Partition function of an Ising spin glass on a random graph

Spins σ = ±1 on sites a to l have H = −ΣJσσ′ over 23 bonds.
J = 1: ag, ai, bg, bj, cj, ek, fk, ij
J = −1: ab, ae, ak, al, be, bf, bh, ce, ci, ck, de, di, fi, gl, hl
Bound ln Z at kT = 2.

Bounds are rounded outwards (lower ones down, upper ones up), and the gaps between them come from the printed numbers.

As a trial state, keep only the tree ae, ag, bf, bj, ck, di, ek, fk, gl, hl, ij. Correlations multiply along it, with t = tanh(1/2) = 0.4621, so the other bonds' J⟨σσ⟩ are: ab via ekf, −t⁴; ai via ekfbj, t⁶; ak via e, t²; al via g, t²; be via fk, t³; bg via fkea, t⁵; bh via fkeagl, −t⁷; ce via k, t²; ci via kfbj, −t⁵; cj via kfb, t⁴; de via ijbfk, −t⁶; fi via bj, t³. Gibbs–Bogoliubov adds (3t² + 2t³ − t⁷)/T to 12 ln 2 + 11 ln cosh(1/2), so ln Z ≥ 10.055. Retuning the tree's correlations gives 10.431, with ek moving most, to 0.90.

If a random tree contains each bond with probability ρ, then H is the mean of tree models with couplings J/ρ, and convexity bounds ln Z from above. With the three trees
ab, ag, be, bf, bh, bj, ck, di, fk, hl, ij
ag, ai, ak, bf, bj, cj, di, ek, fi, gl, hl
ae, al, be, bg, bh, ce, ci, cj, ck, de, fk
equally likely, ln Z ≤ 12 ln 2 + (13/3) ln cosh(3/2) + (20/3) ln cosh(3/4) ≤ 13.747. Over all 98,168 spanning trees, ρ is the effective resistance: it runs from about 0.32 on ab to about 0.65 on bh. The unrounded values give 13.548.

Any n sites can hold Σρ ≤ n − 1, and within that limit the best ρ evens out |J|/ρ. Taking the densest part each time, and then contracting it, gives the bonds among a, b, c, e, f, i, j, k, with Σ|J| = 15 for seven tree bonds; then the rest, with Σ|J| = 8 for four tree bonds. So ln Z ≤ 12 ln 2 + 7 ln cosh(15/14) + 4 ln cosh(1) ≤ 13.478, whatever the signs.

Splitting Z by the relative signs of some spins merges them into one, which feels the sum of their fields. Each line bounds one branch's ln Z with its own best ρ, after any constant ΣJσσ′/T among the merged spins.
a = f: field −2b − e + g − l; 11 ln 2 + 5 ln cosh(1) + 5 ln cosh(9/10) ≤ 11.593
a = −f: field −e + g + 2i − 2k − l; 11 ln 2 + 4 ln cosh(9/8) + 6 ln cosh(1) ≤ 12.356
a = f = c: field −2b − 2e + g − i + j − k − l; 10 ln 2 + 2 ln cosh(5/4) + 7 ln cosh(1) ≤ 11.240
a = f = −c: field −2b + g + i − j + k − l; 10 ln 2 + 6 ln cosh(1) + 3 ln cosh(5/6) ≤ 10.474
a = −f = c: field −2e + g + i + j − 3k − l; 10 ln 2 + 2 ln cosh(3/2) + 7 ln cosh(13/14) ≤ 11.306
a = −f = −c: field g + 3i − j − k − l; 10 ln 2 + ln cosh(3/2) + ln cosh(1) + 4 ln cosh(7/8) + 3 ln cosh(5/6) ≤ 10.529
a = f = c = b: field −3e + 2g − h − i + 2j − k − l; −1 + 9 ln 2 + ln cosh(3/2) + 7 ln cosh(1) ≤ 9.1303
a = f = c = −b: field −e + h − i − k − l; 1 + 9 ln 2 + 6 ln cosh(3/4) + 2 ln cosh(1/2) ≤ 9.0282
a = f = −c = b: field −e + 2g − h + i + k − l; −1 + 9 ln 2 + 3 ln cosh(1) + 4 ln cosh(3/4) + ln cosh(1/2) ≤ 7.6929
a = f = −c = −b: field e + h + i − 2j + k − l; 1 + 9 ln 2 + 2 ln cosh(1) + 3 ln cosh(5/6) + 2 ln cosh(3/4) + ln cosh(1/2) ≤ 9.6822
a = −f = c = b: field −3e + 2g − h + i + 2j − 3k − l; 9 ln 2 + 2 ln cosh(7/4) + 6 ln cosh(1) ≤ 11.0143
a = −f = c = −b: field −e + h + i − 3k − l; 9 ln 2 + ln cosh(3/2) + ln cosh(1) + 4 ln cosh(3/4) + 2 ln cosh(1/2) ≤ 8.8009
a = −f = −c = b: field −e + 2g − h + 3i − k − l; 9 ln 2 + ln cosh(3/2) + 3 ln cosh(1) + 3 ln cosh(5/6) + ln cosh(1/2) ≤ 9.4549
a = −f = −c = −b: field e + h + 3i − 2j − k − l; 9 ln 2 + 2 ln cosh(3/2) + 3 ln cosh(5/6) + 2 ln cosh(3/4) + ln cosh(1/2) ≤ 9.5255
The table sums Z over these branches and those of further splits, giving each its own retuned tree for the lower bound. The spins are picked greedily for the upper bound, in an untimed search. Gaps are relative to ln Z − 12 ln 2, which by enumeration is 2.710.
spins merged | ln Z ≥ | ln Z ≤ | gap | time
af | 10.620 | 12.739 | 78% | 0.2 s
afc | 10.739 | 12.347 | 59% | 0.2 s
afcb | 10.856 | 11.773 | 34% | 0.3 s
afcbl | 10.926 | 11.504 | 21% | 0.5 s
afcbld | 11.010 | 11.261 | 9.3% | 0.7 s
afcbldi | 11.019 | 11.073 | 2.0% | 1 s
afcbldie | 11.028 | 11.029 | 0.037% | 0.3 s

Of six rings of 3 bonds, abe, abg and cij are frustrated; of 18 rings of 4 bonds, 10 are frustrated. Enumeration gives the levels −15 (×8), −13 (×12), −11 (×44), −9 (×128), … and ln Z = 11.028. Bethe's choice ρ = 1 gives 11.080, which the bounds already show to be too high. At other temperatures, without branching, ln Z is bounded as follows.
T | tree ≥ | exact | reweighted ≤
8 | 8.41 | 8.50 | 8.69
4 | 8.73 | 9.02 | 9.76
1 | 17.14 | 17.38 | 23.87
1/2 | 32.08 | 32.11 | 46.70